Weighted cluster bounds for the extended Hubbard model on a chain with pentagons and four sites per cell at n = 1

Spin-½ electrons move on an infinite one-dimensional lattice with sites A, B, C and D in each cell. Each cell's bonds, with the far end's cell offset in brackets, are of two types:
  α: A–B, B–C, C–D, A–D(1)
  β: A–A(1), C–C(1)
Coordination numbers are 4 for A and C, and 2 for B and D.

  H = Σ_bonds [−t T_ij + V q_i q_j] + Σ_sites (U/2) q_i²,

with T_ij = Σ_σ (c†_iσ c_jσ + h.c.) and q_i = n_i − 1. Here t = 1, V = 2 and U = 6. There is n = 1 electron per site, and e is the ground-state energy per site. How well do clusters of 2 to 7 sites bound e from below?

Bounds are rounded outwards (lower ones down, upper ones up), and levels are rounded down unless marked “about”. Unless stated otherwise, gaps and percentages come from the printed numbers.

Single bonds. Sharing each site's terms equally among its bonds writes H as a sum of two-site operators h.
  α, 4 per cell (1 = A, 2 = B): h = −T_12 + 2 q_1 q_2 + 0.75 q_1² + 1.5 q_2². Its covalent and even ionic singlets form [[0, −2], [−2, 0.25]]. With N = 0 to 4 electrons the lowest levels are 4.25, 1.125 − 0.125√73 ≥ 0.0569, 0.125 − 0.125√257 ≥ −1.8790, 1.125 − 0.125√73 ≥ 0.0569 and 4.25.
  β, 2 per cell (1 = A, 2 = A): h = −T_12 + 2 q_1 q_2 + 0.75(q_1² + q_2²). Its covalent and even ionic singlets form [[0, −2], [−2, −0.5]]. The levels are 3.5, −0.25, −0.25 − 0.25√65 ≥ −2.2656, −0.25 and 3.5.
The minima add, so e ≥ [4 × (−1.879) + 2 × (−2.2656)]/4 = −3.0118.

Upper bounds come from trial states. Uncorrelated sites, filled at random so as to minimize just the on-site terms, have energy 0. A Hartree–Fock state in a doubled cell (local spins up to 0.42, hardly any net spin) gives e ≤ −0.5856. Matrix-product states of bond dimension 16, 40 and 100 give e ≤ −0.6326, −0.6760 and −0.6958. A gap is the distance from a lower bound to −0.6958, relative to the energy 0.6958 gained over the uncorrelated sites.

Anderson's clusters. Averaging a ground state over the lattice's symmetries keeps its energy and gives equivalent terms equal means. The equivalent sites are A ~ C and B ~ D. So if a cluster operator h has the same total coefficient, for each type of term, as one cell of H − μ Σ q_i, then 4e = ⟨h⟩, which is at least the lowest level λ of h over all sectors of particle number and Sᶻ. Each bound has its own best μ, and a cluster's means refer to a mixture of the lowest states of h with the right density. The table gives the lower bound on e when each total is shared equally, and when the shares are optimized. Sites are named by position, so B1 is site B of cell 1.
row | sites | shape | bonds | largest sector | equal weights | optimized | gap | seconds
(a) | A0 A1 B1 | path | 1α 1β | 9 | −2.0107 | −1.7889 | 157% | <0.1
(b) | A0 A1 B1 D1 | path | 2α 1β | 36 | −1.7883 | −1.7883 | 157% | <0.1
(c) | A0 B0 C0 C1 | path | 2α 1β | 36 | −1.8247 | −1.5614 | 124% | 0.1
(d) | A0 B0 C0 C1 D1 | 5-ring | 4α 1β | 100 | −1.4680 | −1.2346 | 77% | 0.1
(e) | A0 B0 C0 D0 C1 D1 | 5-ring, one dangling site | 5α 1β | 400 | −1.4089 | −1.1209 | 61% | 0.7
(f) | A0 C0 B1 C1 D1 C2 | tree | 3α 2β | 400 | −1.3325 | −0.9255 | 33% | 0.5
(g) | A0 B0 C0 A1 B1 C1 D1 | two 5-rings | 6α 2β | 1225 | −1.1255 | −1.0798 | 55% | 1
(h) | A0 B0 C0 B1 C1 D1 C2 | 5-ring, two dangling sites | 5α 2β | 1225 | −1.1468 | −0.8742 | 26% | 2
Optimized, (e) with 6 sites beats every equal-weight row. At equal size, optimized (f) beats (e) and (h) beats (g) despite having fewer bonds.

Number the sites as listed, from 1. Row (a) has bonds α 23, β 12. Its optimized weights, at μ = 0, round to
  h = −4 T_23 − 2 T_12 + 0.54 q_1² + 5.46 q_2² + 6 q_3² + 8 q_2 q_3 + 4 q_1 q_2.
With 0, 1, 2, … electrons the lowest levels are about 24.00, 3.73, −7.153, −7.157, −7.153, 3.73, 24.00. The proved minimum gives e ≥ −7.1568/4 = −1.7892. A separate certificate, not shown, has less rounded coefficients, and its own minimum over all particle numbers gives −1.7889.

Row (d) has bonds α 12 15 23 45, β 34. Its optimized weights, at μ = −0.11, round to
  h = −1.28(T_12 + T_15)/2 − 2.72(T_23 + T_45)/2 − 2 T_34 − 0.14 q_1² + 6.14(q_3² + q_4²)/2 + 6(q_2² + q_5²)/2 + 1.93(q_1 q_2 + q_1 q_5)/2 + 6.07(q_2 q_3 + q_4 q_5)/2 + 4 q_3 q_4 + 0.22 q_1 + 0.22(q_2 + q_5)/2.
The levels are about 23.56, 11.12, 2.70, −2.40, −4.940, −4.939, −4.937, −1.93, 3.52, 11.99, 24.44. The proved minimum gives e ≥ −4.9402/4 ≥ −1.2351. A separate certificate with less rounded coefficients gives −1.2346.

Row (e) has bonds α 12 16 23 34 56, β 35. Its optimized weights, at μ = 0.06, round to
  h = −0.31 T_12 − 0.37 T_16 − 1.56 T_23 − 1.02 T_34 − 0.74 T_56 − 2 T_35 − 0.09 q_1² + 4.55 q_3² + 1.54 q_5² + 2.83 q_2² + 0.86 q_4² + 2.31 q_6² + 0.9 q_1 q_2 + 0.78 q_1 q_6 + 2.72 q_2 q_3 + 2.31 q_3 q_4 + 1.29 q_5 q_6 + 4 q_3 q_5 + 0.07 q_1 − 0.16 q_3 − 0.03 q_5 − 0.01 q_2 − 0.12 q_4 + 0.01 q_6.
The levels are about 24.24, 9.59, 2.05, −2.14, −3.83, −4.488, −4.487, −4.479, −4.00, −2.17, 2.05, 9.41, 23.76. The proved minimum gives e ≥ −4.4876/4 = −1.1219. A separate certificate with less rounded coefficients gives −1.1209.

Row (f) has bonds α 15 34 45, β 24 46. In its certificate, at μ = 0, h is the sum over rows of the coefficient times the average of the operators.
operators | equal share | mean at equal shares (uncertified) | optimized coefficient, rounded
T_ij on α bonds, total −4:
  T_15 | 1/3 | 1.80 | −0.34
  T_34 | 1/3 | 1.09 | −1.68
  T_45 | 1/3 | 0.61 | −1.98
q_i² on A and C, total 6:
  q_1² | 1/4 | 0.39 | −0.13
  q_2², q_6² | 1/2 | 0.18 | 0.75
  q_4² | 1/4 | 0.48 | 5.38
q_i² on B and D, total 6:
  q_3² | 1/2 | 0.19 | 1.47
  q_5² | 1/2 | 0.40 | 4.53
q_i q_j on α bonds, total 8:
  q_1 q_5 | 1/3 | −0.36 | 1.42
  q_3 q_4 | 1/3 | −0.15 | 2.62
  q_4 q_5 | 1/3 | −0.15 | 3.96
The terms that leave no choice add −2(T_24 + T_46)/2 + 4(q_2 q_4 + q_4 q_6)/2.
The levels are about 24.00, 7.12, −1.59, −3.40, −3.702, −3.700, −3.702, −3.700, −3.702, −3.40, −1.59, 7.12, 24.00. The proved minimum gives e ≥ −3.7024/4 = −0.9256. A separate certificate with less rounded coefficients gives −0.9255. Equal weights let ⟨T_15⟩ exceed ⟨T_45⟩ by 1.19, and the optimum brings both to about 1.07.

Reweighting (f) gains 0.4070, or 64% of its gap at equal weights. By the unrounded bounds of separate runs, reweighting only q_i² gives 50% of that gain, only T_ij gives 35%, only q_i q_j gives 18% and only q_i gives under 1%. Reweighting all but q_i² gives 39%, all but T_ij gives 86%, all but q_i q_j gives 99% and all but q_i gives over 99%.

The gap 0.2297 of (f) splits among the terms of H by the difference of their uncertified means:
term | coefficient per site | mean in the bound | in the best trial state | part of the gap
T_ij on α bonds | −1 | 1.0653 | 0.9129 | 0.1524
T_ij on β bonds | −0.5 | 0.6521 | 0.6184 | 0.0169
q_i² on A and C | 1.5 | 0.3900 | 0.3224 | −0.1014
q_i² on B and D | 1.5 | 0.2768 | 0.2189 | −0.0869
q_i q_j on α bonds | 2 | −0.1843 | −0.1031 | 0.1624
q_i q_j on β bonds | 1 | −0.1657 | −0.0795 | 0.0862
These approximate parts add up to 0.2296.

Result: −0.8742 ≤ e ≤ −0.6958, a gap of 26%. The lower bound comes from row (h), by a separate certificate that is not shown. The best mean-field energy found, −0.5856, is too high by 0.1102 to 0.2886.